Rydberg blockade on a 7×6 array, at detuning Δ = 6

42 atoms sit on a square grid of spacing 1:
  1  2  3  4  5  6
  7  8  9 10 11 12
 13 14 15 16 17 18
 19 20 21 22 23 24
 25 26 27 28 29 30
 31 32 33 34 35 36
 37 38 39 40 41 42
A radius of 1.2 blockades 71 pairs. No such pair may be doubly excited. In units of half the Rabi frequency, H = −Σ σˣᵢ − Δk on the allowed configurations, where k counts excited atoms and Δ = 6. Bound the lowest energy E₀.

Bounds, including those on Hψ/ψ, ⟨k⟩ and the cliques' levels, are rounded outwards (lower ones down, upper ones up). Widths come from the printed bounds.

Keeping the blockade only inside the cliques {1,7}, {2,3}, {4,5}, {6,12}, {8,9}, {10,11}, {13,14}, {15,16}, {17,18}, {19,25}, {20,21}, {22,28}, {23,24}, {26,27}, {29,30}, {31,37}, {32,33}, {34,35}, {36,42}, {38,39}, {40,41} enlarges the space, which can only lower the energy. Each clique is then a superatom whose drive grows as √size, with lowest level −(6 + √(36 + 4×2))/2 > −6.317, so E₀ ≥ −21×6.317 = −132.657. Keeping it inside the larger parts {1…21} and {22…42}, with 11,160 and 11,160 states, certified diagonalization gives E₀ ≥ −67.786 − 67.786 = −135.572.

Off-diagonal elements are ≤ 0, so E₀ ≥ min Hψ/ψ for any ψ > 0 (Barta). The N(k) configurations with k excitations leave at most F(k) atoms free to be excited. Take ψ = 3.1ᵏ. Then Hψ/ψ (last column) is lowest for an excited set that leaves the most free:
k | N | F | −k/3.1 − 6k − 3.1F ≥
0 | 1 | 42 | −130.2
1 | 42 | 39 | −127.23
2 | 790 | 36 | −124.25
3 | 8818 | 34 | −124.37
4 | 65,272 | 32 | −124.5
5 | 339,330 | 29 | −121.52
6 | 1,280,832 | 27 | −121.64
7 | 3,581,924 | 25 | −121.76
8 | 7,514,182 | 23 | −121.89
9 | 11,913,128 | 21 | −122.01
10 | 14,335,984 | 19 | −122.13
11 | 13,127,768 | 17 | −122.25
12 | 9,165,304 | 15 | −122.38
13 | 4,890,356 | 13 | −122.5
14 | 2,002,228 | 11 | −122.62
15 | 633,072 | 10 | −125.84
16 | 155,896 | 8 | −125.97
17 | 30,142 | 6 | −126.09
18 | 4592 | 4 | −126.21
19 | 544 | 3 | −129.43
20 | 46 | 1 | −129.56
21 | 2 | 0 | −132.78
So this ψ gives E₀ ≥ −132.78. From above, ψ = 7.3ᵏ weights the rows by N×53.29ᵏ, mostly k = 19 (6.2%), k = 20 (27.9%) and k = 21 (64.7%). The unrounded weights give ⟨k⟩ ≥ 20.5616, so E₀ ≤ −(6 + 2/7.3)⟨k⟩ ≤ −129.00.

Now let ψ be any function of k. Barta gives E₀ ≥ −130.15 if every ratio r(k) = ψ(k+1)/ψ(k) has F(k)r(k) ≤ 130.15 − 6k − k/r(k−1). Rounding each down:
  r(0) = 130.15/42 → 3.098
  r(1) = (130.15 − 6 − 1/3.098)/39 → 3.175
  r(2) = (130.15 − 12 − 2/3.175)/36 → 3.264
  r(3) = (130.15 − 18 − 3/3.264)/34 → 3.271
  then 3.278, 3.4, 3.421, 3.444, 3.47, 3.502, 3.541, 3.59, 3.653, 3.737, 3.854, 3.625, 3.717, 3.929, 4.392, 3.941, 5.075
and finally 130.15 − 126 − 21/5.075 ≈ 0.012 ≥ 0. This is a tridiagonal eigenproblem with squared off-diagonals (k+1)F(k) = 42, 78, 108, 136, 160, 174, 189, 200, 207, 210, 209, 204, 195, 182, 165, 160, 136, 108, 76, 60, 21. Rayleigh's upper bound replaces F(k) by its mean (k+1)N(k+1)/N(k), giving 42, 75.2, 100, 118, 130, 136, 137, 134, 128, 120, 111, 101, 90.2, 80.2, 71.1, 63.0, 55.9, 49.4, 42.8, 33.8, 19.2.

Barta's and Rayleigh's bounds, each optimized separately, with parameters counted after symmetry and widths relative to the 3.01 that driving provably gains below −126:
  ψ(k), from the two tridiagonal eigenvalues (21 parameters): [−130.15, −129.01], 38%

Elsewhere ψ(k) gives [−9.12, −8.63] at Δ = −4, [−27.60, −22.02] at Δ = 0, [−54.50, −48.85] at Δ = 2 and [−421.08, −420.95] at Δ = 20. For large Δ the ends approach −21Δ − 21/Δ and −21Δ − 19.2/Δ.